Partition function of an Ising antiferromagnet on a bipyramid over a 7-gon

Spins σ = ±1 on sites a to i have H = −ΣJσσ′ over 21 bonds.
J = −1: ab, ac, ae, ah, bc, bh, cd, ci, di, ef, ei, fg, gh
J = −2: ad, af, ag, bi, de, fi, gi, hi
Bound ln Z at kT = 3.

Bounds are rounded outwards (lower ones down, upper ones up), and the gaps between them come from the printed numbers.

As a trial state, keep only the tree ad, af, ag, bi, ci, de, fi, hi. Correlations multiply along it, with t₁ = tanh(1/3) = 0.3215 and t₂ = tanh(2/3) = 0.5828, so the other bonds' J⟨σσ⟩ are: ab via fi, t₂³; ac via fi, t₁t₂²; ae via d, −t₂²; ah via fi, t₂³; bc via i, −t₁t₂; bh via i, −t₂²; cd via ifa, −t₁t₂³; di via af, t₂³; ef via da, t₂³; ei via daf, −t₂⁴; fg via a, −t₂²; gh via afi, −t₂⁴; gi via af, 2t₂³. Gibbs–Bogoliubov adds (−t₁t₂ − 3t₂² + t₁t₂² + 6t₂³ − t₁t₂³ − 2t₂⁴)/T to 9 ln 2 + 7 ln cosh(2/3) + ln cosh(1/3), so ln Z ≥ 7.677. Retuning the tree's correlations gives 7.844, with fi moving most, to −0.88.

If a random tree contains each bond with probability ρ, then H is the mean of tree models with couplings J/ρ, and convexity bounds ln Z from above. With the three trees
ae, ag, ah, bh, ci, di, ef, hi
ab, ac, ag, cd, ei, fi, gi, hi
ad, af, bc, bi, de, fg, fi, gh
equally likely, ln Z ≤ 9 ln 2 + (19/3) ln cosh(1) + (5/3) ln cosh(2) ≤ 11.194. Weighting all spanning trees by Π|J| makes ρ = |J| times the effective resistance: it runs from about 0.27 on di to about 0.56 on de. The unrounded values give 11.094.

Any n sites can hold Σρ ≤ n − 1, and within that limit the best ρ evens out |J|/ρ. The densest part is the whole graph, with Σ|J| = 29 for eight tree bonds. So ln Z ≤ 9 ln 2 + 8 ln cosh(29/24) ≤ 11.044, whatever the signs.

Splitting Z by the relative signs of some spins merges them into one, which feels the sum of their fields. Each line bounds one branch's ln Z with its own best ρ, after any constant ΣJσσ′/T among the merged spins.
a = f: field −b − c − 2d − 2e − 3g − h − 2i; −2/3 + 8 ln 2 + 7 ln cosh(9/7) ≤ 9.543
a = −f: field −b − c − 2d − g − h + 2i; 2/3 + 8 ln 2 + 6 ln cosh(10/9) + ln cosh(1) ≤ 9.771
a = f = g: field −b − c − 2d − 2e − 2h − 4i; −5/3 + 7 ln 2 + 6 ln cosh(4/3) ≤ 7.4296
a = f = −g: field −b − c − 2d − 2e; 1/3 + 7 ln 2 + 6 ln cosh(1) ≤ 7.7881
a = −f = g: field −b − c − 2d − 2h; 1/3 + 7 ln 2 + 6 ln cosh(1) ≤ 7.7881
a = −f = −g: field −b − c − 2d + 4i; 1 + 7 ln 2 + ln cosh(4/3) + 3 ln cosh(10/9) + 2 ln cosh(1) ≤ 8.9896
a = f = g = c: field −2b − 3d − 2e − 2h − 5i; −2 + 6 ln 2 + ln cosh(5/3) + 4 ln cosh(3/2) ≤ 6.590
a = f = g = −c: field −d − 2e − 2h − 3i; −4/3 + 6 ln 2 + 4 ln cosh(7/6) + ln cosh(1) ≤ 5.524
a = f = −g = c: field −2b − 3d − 2e − i; 6 ln 2 + 4 ln cosh(7/6) + ln cosh(1) ≤ 6.857
a = f = −g = −c: field −d − 2e + i; 2/3 + 6 ln 2 + 3 ln cosh(8/9) + 2 ln cosh(5/6) ≤ 6.508
a = −f = g = c: field −2b − 3d − 2h − i; 6 ln 2 + 4 ln cosh(7/6) + ln cosh(1) ≤ 6.857
a = −f = g = −c: field −d − 2h + i; 2/3 + 6 ln 2 + 3 ln cosh(8/9) + 2 ln cosh(5/6) ≤ 6.508
a = −f = −g = c: field −2b − 3d + 3i; 2/3 + 6 ln 2 + 3 ln cosh(11/9) + 2 ln cosh(1) ≤ 7.530
a = −f = −g = −c: field −d + 5i; 4/3 + 6 ln 2 + ln cosh(5/3) + 4 ln cosh(5/6) ≤ 7.754
The table sums Z over these branches and those of further splits, giving each its own retuned tree for the lower bound. The spins are picked greedily for the upper bound, in an untimed search. Gaps are relative to ln Z − 9 ln 2, which by enumeration is 1.898.
spins merged | ln Z ≥ | ln Z ≤ | gap | time
af | 7.948 | 10.357 | 127% | 0.09 s
afg | 7.982 | 9.584 | 84% | 0.2 s
afgc | 8.053 | 9.038 | 52% | 0.2 s
afgce | 8.084 | 8.697 | 32% | 0.3 s
afgcei | 8.116 | 8.426 | 16% | 0.3 s

Of 14 rings of 3 bonds, all are frustrated; of 35 rings of 4 bonds, none is frustrated. Enumeration gives the levels −15 (×4), −13 (×12), −11 (×14), −9 (×18), … and ln Z = 8.136. Bethe's choice ρ = 1 gives 8.607, which the bounds already show to be too high. At other temperatures, without branching, ln Z is bounded as follows.
T | tree ≥ | exact | reweighted ≤
12 | 6.33 | 6.38 | 6.60
6 | 6.61 | 6.77 | 7.62
3/2 | 11.98 | 12.17 | 20.09
3/4 | 21.53 | 21.59 | 39.37